A Delsarte–Yudin test of an extended cyclic code of length 32 and dimension 11 over GF(2) as a ground state of 1/r⁶ on S³¹

N = 2048 classical particles lie on the unit sphere in ℝ³², and r is the chord between two. The energy E sums 1/r⁶ over all 2096128 pairs, and E₀ is its minimum. The candidate is the sequences of length 31 over GF(2) that obey the linear recurrence with characteristic polynomial z¹¹ + z¹⁰ + z⁹ + z⁶ + z⁵ + 1, each followed by its sum, with each symbol replaced by ±1 and the whole vector normalized.

Bounds are rounded outwards (lower ones down, upper ones up). Unlike other decimals, differences from a bound (also as percentages) use its printed value.

Words that differ in w places have the inner product 1 − (1/16)w. The code is linear, and listing it gives each word's partners as 496 at w = 12, 1054 at w = 16, 496 at w = 20, 1 at w = 32.

With t = x·y = 1 − r²/2, a pair has f(t) = 1/(2 − 2t)³. The zonal polynomials of S³¹ are P₁ = t, P₂ = (32t² − 1)/31, P₃ = (34t³ − 3t)/31, P₄ = (408t⁴ − 68t² + 1)/341, P₅ = (456t⁵ − 120t³ + 5t)/341, P₆ = (3648t⁶ − 1368t⁴ + 108t² − 1)/2387, … Decimals are calculated from unrounded values, and then rounded.
t | partners n | f | P₂ | P₃ | P₄ | P₅
−1 | 1 | 1/64 | 1 | −1 | 1 | −1
−1/4 | 496 | 8/125 | 1/31 | 7/992 | −53/10912 | 23/43648
0 | 1054 | 1/8 | −1/31 | 0 | 1/341 | 0
1/4 | 496 | 8/27 | 1/31 | −7/992 | −53/10912 | −23/43648
So E/N = ½ Σ n f = 67062079/432000. The candidate's structure factors S_k = 1 + Σ n P_k are S₁ = 0, S₂ = 0, S₃ = 0, S₄ = 3/11, S₅ = 0, S₆ = 323/154, so it's a 3-design. Any configuration's S_k are sums of squares, and for h = Σ c_k P_k,
2E/N = 2048c₀ − h(1) + Σ n (f − h) + Σ_(k≥1) c_k S_k.
A bound needs h ≤ f and c₁, c₂, … ≥ 0.

Interpolating f at its own −1, −1/4, −1/4, 0, 0, 1/4, 1/4 gives Newton coefficients 1/64, 129/2000, 297/2500, 607/2500, 1017/2500, 15673/16875, 31724/16875, and h = 0.1547956 + (212051/405000) P₁ + 1.124796 P₂ + (10726/5625) P₃ + 2.388189 P₄ + (124124/50625) P₅ + 1.230104 P₆. It proves E₀/N ≥ 153.620, and misses the candidate by (c₄S₄ + c₆S₆)/2 ≈ 1.62.

In an ideal 5-design, the 2047 partners would have Σt = −1, Σt² = 63, Σt³ = −1, Σt⁴ = 79/17, Σt⁵ = −1. Gauss quadrature puts them at the roots of 102t³ + 34t² − 7t − 1, that is at −0.4388, −0.1058, 0.2112, with weights 80.24, 1202.67, 764.09. Let h touch f nearby. The divided differences of f at −3/7, −3/7, −1/7, −1/7, 1/5, 1/5 are
order 0: 343/8000, 343/8000, 343/4096, 343/4096, 125/512, 125/512
order 1: 7203/80000, 0.1430283, 7203/32768, 7665/16384, 1875/2048
order 2: 0.1854679, 0.2687643, 94815/131072, 85575/65536
order 3: 0.2915374, 0.7232539, 890575/524288
order 4: 0.6868217, 1.551746
order 5: 1.376016
Newton's products expand as
t + 3/7 = 3/7 + P₁
(t + 3/7)² = 337/1568 + (6/7) P₁ + (31/32) P₂
(t + 3/7)²(t + 1/7) = 631/10976 + (657/1666) P₁ + (31/32) P₂ + (31/34) P₃
(t + 3/7)²(t + 1/7)² = 53647/2612288 + (996/5831) P₁ + (5611/9408) P₂ + (124/119) P₃ + (341/408) P₄
(t + 3/7)²(t + 1/7)²(t − 1/5) = 16073/13061440 + (105097/4898040) P₁ + (14601/109760) P₂ + (69781/158270) P₃ + (3751/4760) P₄ + (341/456) P₅
So h = 0.1538822 + 0.5108219 P₁ + 1.054771 P₂ + 1.588176 P₃ + 1.65837 P₄ + 1.028994 P₅. The slack f − h = (2401/52428800)(t + 3/7)²(t + 1/7)²(t − 1/5)²(40687 − 69134t + 30047t²)/(1 − t)³ is nonnegative on [−1, 1). Hence E₀/N ≥ (2048c₀ − h(1))/2 ≈ (2048 × 0.1538822 − 383681/64000)/2, and
154.577 ≤ E₀/N ≤ 155.237.

These bounds differ by 0.660, which is 17% of the 3.97 saved over random positions. Of the slack, 21.0% comes from t = −1, 3.9% from t = −1/4, 22.4% from t = 0, 18.4% from t = 1/4 and 34.3% from S₄.

Lower degrees give 127 (degree 1, contacts at −0.0005), 136 (degree 2, contacts at −1, 0.03), 152.6 (degree 3, contacts at −0.183, 0.168) and 153.7 (degree 4, contacts at −1, −0.157, 0.187).